17 particles with the Coulomb repulsion 1/r in a periodic 2D cell

17 identical classical particles lie in a periodic cell of area 17, which is a 1 : √2 rectangle. They and their images interact by v(r) = 1/r, in a uniform neutralizing background. Enclose e₀, the least value of the energy per particle e.

Bounds, including those on the frustration, are rounded outwards (lower ones down, upper ones up) after allowing for numerical error, which can move even a round value. Gaps come from the printed bounds.

The edges are 3.467, 4.903, and the wave exp(2πik·x) with indices (n₁ n₂) has k² = q/24.042, where q = 2n₁² + n₂². Take Ewald's split v = s + w with s = erfc(√π r)/r, and let a hat denote the Fourier transform. Then e = b + ½ Σ s(r) + ½ Σ m ŵ(k). The first sum is over a particle's partners and images, averaged over particles, and the second over k ≠ 0, with m = |Σ exp(2πik·x)|²/289. The constant is b = [−ŝ(0) − w(0)]/2 = −2. Both sums are nonnegative, so e₀ ≥ −2.0001.

A Bravais lattice fits if its reciprocal basis has integer indices with determinant ±17. The best found are:
basis | q | first three r (partners) | ½ Σ s | ½ Σ m ŵ | e, at most
(3 −2) (1 5) | 22, 27 | 0.957 (2), 1.06 (2), 1.306 (2) | 0.0256 | 0.0256 | −1.9488
(3 1) (2 −5) | 19, 33 | 0.889 (2), 1.172 (2), 1.257 (2) | 0.03324 | 0.03324 | −1.9335
(1 4) (4 −1) | 18, 33 | 0.865 (2), 1.172 (2), 1.337 (2) | 0.0383 | 0.0383 | −1.9234
(2 −3) (3 4) | 17, 34 | 0.841 (2), 1.189 (2), 1.456 (4) | 0.0445 | 0.0445 | −1.9110
The best of 304 numerical descents is lower by 0.0025. A particle's nearest partners average 0.12 at 0.93, 0.24 at 0.95, 1.29 at 0.97–0.99, 0.24 at 1.02, 1.53 at 1.04–1.07 and 0.24 at 1.09, and its verified energy gives e₀ ≤ −1.9513.

Following Delsarte and Yudin, move a function g(x) = Σ g_k cos(2πk·x)/17 from the first sum to the second. Both stay nonnegative if g lies below s summed over images and g_k ≥ −ŵ(k), and the bound rises by [g₀ − g(0)]/2. Linear programs find g, and Taylor bounds on boxes prove the inequality. Gaps are relative to the 0.0487 between b and the upper bound. Unused waves have g_k = 0, so their ½ Σ m ŵ is dropped, which is listed for the best trial on the same scale. The relaxed (dual) optimum can give an unused wave an impossible m ≤ −0.002, and the first with k² < 5.5 is named.
q up to | waves | lower bound | gap | dropped | violated | seconds
8 | 16 | −1.9958 | 91% | 49% | m(0 3) = −0.72 | 0.2
16 | 32 | −1.9829 | 65% | 47% | m(2 3) = −0.35 | 0.2
25 | 56 | −1.9785 | 56% | 16% | m(3 4) = −0.014 | 0.3
51 | 116 | −1.9594 | 17% | under 0.1% | m(3 6) = −0.11 | 0.3
76 | 172 | −1.9581 | 14% | under 0.1% | m(4 7) = −0.15 | 0.6
121 | 268 | −1.9581 | 14% | under 0.1% | m(1 11) = −0.13 | 0.7
So −1.9581 ≤ e₀ ≤ −1.9513.

Some waves of the best certificate, with m averaged over those related by symmetry (uncertified; 0 means zero within the solvers' tolerance):
indices | number | q | k | ŵ | ŵ + g_k | m, relaxed | m, trial
(0 1) | 2 | 1 | 0.204 | 2.99 | 3.01 | 0 | 6×10⁻⁶
(1 0) | 2 | 2 | 0.288 | 1.63 | 1.64 | 0 | 6×10⁻⁵
(1 1) | 4 | 3 | 0.353 | 1.06 | 1.07 | 0 | 2×10⁻⁵
(1 2) | 4 | 6 | 0.500 | 0.421 | 0.408 | 0 | 0.0010
(0 4) | 2 | 16 | 0.816 | 0.0501 | 0.0301 | 0 | 0.0066
(2 3) | 4 | 17 | 0.841 | 0.0417 | 0.0173 | 0 | 0.00081
(1 4) | 4 | 18 | 0.865 | 0.0348 | 0.0137 | 0 | 0.0069
(3 0) | 2 | 18 | 0.865 | 0.0348 | 0.00980 | 0 | 0.011
(3 1) | 4 | 19 | 0.889 | 0.0291 | 0.00491 | 0 | 0.0042
(3 2) | 4 | 22 | 0.957 | 0.0172 | 0 | 0.051 | 0.072
(2 4) | 4 | 24 | 0.999 | 0.0123 | 0 | 0.18 | 0.42
(0 5) | 2 | 25 | 1.020 | 0.0104 | 0 | 0.17 | 0.090
(1 5) | 4 | 27 | 1.060 | 0.00745 | 0 | 0.18 | 0.054
(3 3) | 4 | 27 | 1.060 | 0.00745 | 0 | 0.52 | 0.27
(4 0) | 2 | 32 | 1.154 | 0.00332 | 0 | 0.24 | 0.32
(2 5) | 4 | 33 | 1.172 | 0.00283 | 0 | 0.070 | 0.13
(4 1) | 4 | 33 | 1.172 | 0.00283 | 0 | 0.14 | 0.093
(3 4) | 4 | 34 | 1.189 | 0.00242 | 0.00035 | 0 | 0.020
(0 6) | 2 | 36 | 1.224 | 0.00177 | 0 | 0.31 | 0.16
(4 2) | 4 | 36 | 1.224 | 0.00177 | 0 | 0.042 | 0.038
(1 6) | 4 | 38 | 1.257 | 0.00129 | 0.0014 | 0 | 0.023
Over all waves, and from unrounded values, the trial's ½ Σ (ŵ + g_k) m is 54% of the gap, with 12% from (1 2), and its pairs' s − g is the rest.

The infinite triangular crystal has e = −1.96052. This cell provably frustrates it, by between 0.0024 and 0.0093 per particle.